Handy–Bessis bounds for a superconducting island with Josephson energy −15 cos 2φ − cos 3φ

A superconducting island has H = 4n² + V in units of its charging energy e²/2C, with V = −15 cos 2φ − cos 3φ. The phase φ has period 2π, and n = −i d/dφ counts Cooper pairs, with no cut-off. V has a local minimum of −16.0 at φ = 0; a local minimum of −14.0 at φ = π; local maxima of 15.1 at φ ≈ ±1.52. Bound the lowest level, E₀.

Bounds, including derived ones, are rounded outwards (lower ones down, upper ones up). Widths come from the printed numbers.

The lowest state has no node, so cₜ = ∫ψ cos tφ dφ are the moments of a positive measure. For a test function h, (H − E)h = R with
  R = −4h″ + (−15 cos 2φ − cos 3φ − E)h.
At E = E₀, ∫Rψ dφ = 0. Taking h = cos tφ gives
  −0.5cₜ₊₃ − 7.5cₜ₊₂ + [4t² − E]cₜ − 7.5cₜ₋₂ − 0.5cₜ₋₃ = 0
With c₀ = 1, in terms of E, c₁ and c₂,
  c₃ = −E − 15c₂
  c₄ = 15E − 7c₁ − 2Ec₁ + 224c₂
  c₅ = −15 − 225E + 104c₁ + 30Ec₁ − 3328c₂ − 2Ec₂
  c₆ = 224 + 3303E + 2E² − 1575c₁ − 450Ec₁ + 48840c₂ + 60Ec₂
  c₇ = −3360 − 47625E − 60E² + 22728c₁ + 6508Ec₁ + 4E²c₁ − 703943c₂ − 1348Ec₂

Their Toeplitz matrix must be positive. Where that fails, some h has R > 0, which the integral above forbids at E₀. At E = −6.2,
  h = 118 + 40 cos φ + 80 cos 2φ + 10 cos 3φ + 10 cos 4φ + cos 5φ
  h″ = −40 cos φ − 320 cos 2φ − 90 cos 3φ − 160 cos 4φ − 25 cos 5φ
  R = 126.6 − 12 cos φ − 89.5 cos 2φ − 3.5 cos 3φ + 82 cos 4φ − 8.8 cos 5φ − 80 cos 6φ − 12.5 cos 7φ − 0.5 cos 8φ
R is positive, with minimum 1.8 at φ = 0. As h > 0 too, the local energy E + R/h exceeds E, and E₀ > −6.2 (Barta).
At E = −5.68,
  h = 1184 + 842 cos φ + 870 cos 2φ + 184 cos 3φ + 100 cos 4φ + 17 cos 5φ + 6 cos 6φ + cos 7φ
  h″ = −842 cos φ − 3480 cos 2φ − 1656 cos 3φ − 1600 cos 4φ − 425 cos 5φ − 216 cos 6φ − 49 cos 7φ
  R = 108.12 − 29.44 cos φ − 77.9 cos 2φ + 39.62 cos 3φ − 23.5 cos 4φ − 25.94 cos 5φ + 56.08 cos 6φ + 24.18 cos 7φ − 53.5 cos 8φ − 10.5 cos 9φ − 0.5 cos 10φ
R is positive, with minimum 6.7 at φ = 0. Also h > 0, so E₀ > −5.68.
At E = −5,
  h = −111 − 66 cos φ − 86 cos 2φ − 16 cos 3φ − 10 cos 4φ − cos 5φ
  h″ = 66 cos φ + 344 cos 2φ + 144 cos 3φ + 160 cos 4φ + 25 cos 5φ
  R = 98 + 69 cos φ − 32.5 cos 2φ − 42.5 cos 3φ − 12 cos 4φ + 58 cos 5φ + 83 cos 6φ + 12.5 cos 7φ + 0.5 cos 8φ
R is positive, with minimum 1.0 at φ ≈ ±2.71. Here h < 0, so the local energy E + R/h is below E, and E₀ < −5.
At E = −5.6,
  h = −1208 − 1040 cos φ − 900 cos 2φ − 220 cos 3φ − 105 cos 4φ − 20 cos 5φ − 6 cos 6φ − cos 7φ
  h″ = 1040 cos φ + 3600 cos 2φ + 1980 cos 3φ + 1680 cos 4φ + 500 cos 5φ + 216 cos 6φ + 49 cos 7φ
  R = 95.2 − 31.5 cos φ − 2.5 cos 2φ + 9 cos 3φ + 7.5 cos 4φ − 4.5 cos 5φ − 0.1 cos 6φ + 0.9 cos 7φ + 55 cos 8φ + 10.5 cos 9φ + 0.5 cos 10φ
R is positive, with minimum 3.6 at φ ≈ ±0.388. Here h < 0, so the local energy E + R/h is below E, and E₀ < −5.6.
The table has the best bounds found as more moments are used, each with an exactly checked h. Diagonalization guides the search for E. The interval's width is relative to the first excitation energy, E₁ − E₀ ≈ 0.920.

moments up to | largest parity block | E₀ | width | seconds
harmonic 4 | 3 | [−15.27, 15.13] | 33 | 0.02
harmonic 6 | 4 | [−9.01, −0.07] | 9.7 | 0.02
harmonic 8 | 5 | [−6.06, −5.17] | 0.97 | 0.03
harmonic 10 | 6 | [−5.668, −5.616] | 0.057 | 0.03
harmonic 12 | 7 | [−5.6432, −5.6412] | 0.0022 | 0.04
harmonic 14 | 8 | [−5.642226, −5.642178] | 5.2×10⁻⁵ | 0.05
harmonic 16 | 9 | [−5.64220299, −5.64220208] | 9.9×10⁻⁷ | 0.06

E₀ is concave in the coefficient of cos 3φ in V, with slope ⟨cos 3φ⟩. The same method gives E₀ ≥ −5.74005579 at −1.3 and E₀ ≥ −5.55591391 at −0.7. The chords to E₀ ≤ −5.64220208 at −1 put ⟨cos 3φ⟩ in [0.287, 0.327], and diagonalization gives 0.310.

Let E* be the lowest level for V = −7.5 cos 2φ − cos 3φ. With test functions h,
  R = −4h″ + (−7.5 cos 2φ − cos 3φ − E)h
  −0.5cₜ₊₃ − 3.75cₜ₊₂ + [4t² − E]cₜ − 3.75cₜ₋₂ − 0.5cₜ₋₃ = 0
  c₃ = −E − 7.5c₂
  c₄ = 7.5E + 0.5c₁ − 2Ec₁ + 55.25c₂
  c₅ = −7.5 − 56.25E − 4.75c₁ + 15Ec₁ − 382.375c₂ − 2Ec₂
At E = −1.8,
  h = 257 + 52 cos φ + 110 cos 2φ + 12 cos 3φ + 7 cos 4φ + cos 5φ
  h″ = −52 cos φ − 440 cos 2φ − 108 cos 3φ − 112 cos 4φ − 25 cos 5φ
  R = 44.1 + 3.1 cos φ − 22.25 cos 2φ − 2.15 cos 3φ + 22.1 cos 4φ + 1.8 cos 5φ − 32.25 cos 6φ − 7.25 cos 7φ − 0.5 cos 8φ
R is positive, with minimum 3.8 at φ ≈ ±0.937. Also h > 0, so E* > −1.8.
At E = −1.5,
  h = −388 − 55 cos φ − 170 cos 2φ − 16 cos 3φ − 10 cos 4φ − cos 5φ
  h″ = 55 cos φ + 680 cos 2φ + 144 cos 3φ + 160 cos 4φ + 25 cos 5φ
  R = 63.5 + 53.75 cos φ + 0.5 cos 2φ − 2 cos 3φ + 10 cos 4φ + 43.5 cos 5φ + 45.5 cos 6φ + 8.75 cos 7φ + 0.5 cos 8φ
R is positive, with minimum 7.0 at φ ≈ ±2.76. Here h < 0, so the local energy E + R/h is below E, and E* < −1.5.
Moments up to harmonic 16 put E* in [−1.661298768, −1.661298697], and E* − E₀ in [3.980903312, 3.980904293].